A sum of squares for two coupled anharmonic coordinates

(a) A particle in two dimensions has H = −∇² + V with V = 9x⁴ + x²y² + y⁴ + y²/2 (ħ²/2m = 1). E₀ is its lowest energy. Enclose E₀ between a sum of squares and a Gaussian.
(b) As in (a), with V = 9x⁴ + x²y² + y⁴ + 2y².
(c) As in (a), with V = 9x⁴ + x²y² + y⁴ + 4y².

Bounds are rounded outwards (lower ones down, upper ones up). Gaps and percentages come from the rounded numbers as printed.

(a) For any real vector field W, H = ΣAᵢ†Aᵢ + U with Aᵢ = ∂ᵢ + Wᵢ and U = V + div W − |W|². So E₀ ≥ min U.

W = (3x/2, 3y/2) has div W = 3 and |W|² = 9x²/4 + 9y²/4, so
  U = 9x⁴ + x²y² + y⁴ − 9x²/4 − 7y²/4 + 3
    = 9(x² + y²/18 − 1/8)² + (35/36)(y² − 117/140)² + 1221/560
and E₀ ≥ 1221/560 > 2.18.

W = (7x/3, 4y/3) has div W = 11/3 and |W|² = 49x²/9 + 16y²/9, so
  U = 9x⁴ + x²y² + y⁴ − 49x²/9 − 23y²/18 + 11/3
    = 9(x² + y²/18 − 49/162)² + (35/36)(y² − 158/315)² + 9823/3780
and E₀ ≥ 9823/3780 > 2.59.

Upper bound. Let ψ² be Gaussian with variances (α, β) and mean 0, so that its kinetic energy is 1/(4α) + 1/(4β). Here ⟨V⟩ = 27α² + αβ + 3β² + β/2. With α = 1/6 and β = 1/3, E₀ ≤ (3/2 + 3/4) + (3/4 + 1/18 + 1/3 + 1/6) = 32/9 < 3.56.

So 2.59 ≤ E₀ ≤ 3.56, a gap of 28% of the zero-point energy. Numerically (uncertified) E₀ ≈ 3.495. On the same scale the lower bounds 2.18 and 2.59 miss it by 38% and 26%, and the upper by 1.9%.

(b) W = (5x/3, 5y/3) has div W = 10/3 and |W|² = 25x²/9 + 25y²/9, so
  U = 9x⁴ + x²y² + y⁴ − 25x²/9 − 7y²/9 + 10/3
    = 9(x² + y²/18 − 25/162)² + (35/36)(y² − 101/315)² + 317/105
and E₀ ≥ 317/105 > 3.01.

W = (2x, 5y/3) has div W = 11/3 and |W|² = 4x² + 25y²/9, so
  U = 9x⁴ + x²y² + y⁴ − 4x² − 7y²/9 + 11/3
    = 9(x² + y²/18 − 2/9)² + (35/36)(y² − 2/7)² + 22/7
and E₀ ≥ 22/7 > 3.14.

Upper bound. Here ⟨V⟩ = 27α² + αβ + 3β² + 2β. With α = 1/6 and β = 1/4, E₀ ≤ (3/2 + 1) + (3/4 + 1/24 + 3/16 + 1/2) = 191/48 < 3.98.

So 3.14 ≤ E₀ ≤ 3.98, a gap of 21% of the zero-point energy. Numerically (uncertified) E₀ ≈ 3.929. On the same scale the lower bounds 3.01 and 3.14 miss it by 23% and 20%, and the upper by 1.3%.

(c) W = (9x/4, 9y/4) has div W = 9/2 and |W|² = 81x²/16 + 81y²/16, so
  U = 9x⁴ + x²y² + y⁴ − 81x²/16 − 17y²/16 + 9/2
    = 9(x² + y²/18 − 9/32)² + (35/36)(y² − 45/112)² + 6507/1792
and E₀ ≥ 6507/1792 > 3.63.

Upper bound. Here ⟨V⟩ = 27α² + αβ + 3β² + 4β. With α = 1/6 and β = 1/4, E₀ ≤ (3/2 + 1) + (3/4 + 1/24 + 3/16 + 1) = 215/48 < 4.48.

So 3.63 ≤ E₀ ≤ 4.48, a gap of 19% of the zero-point energy. Numerically (uncertified) E₀ ≈ 4.402. On the same scale the lower bound misses it by 18%, and the upper by 1.8%.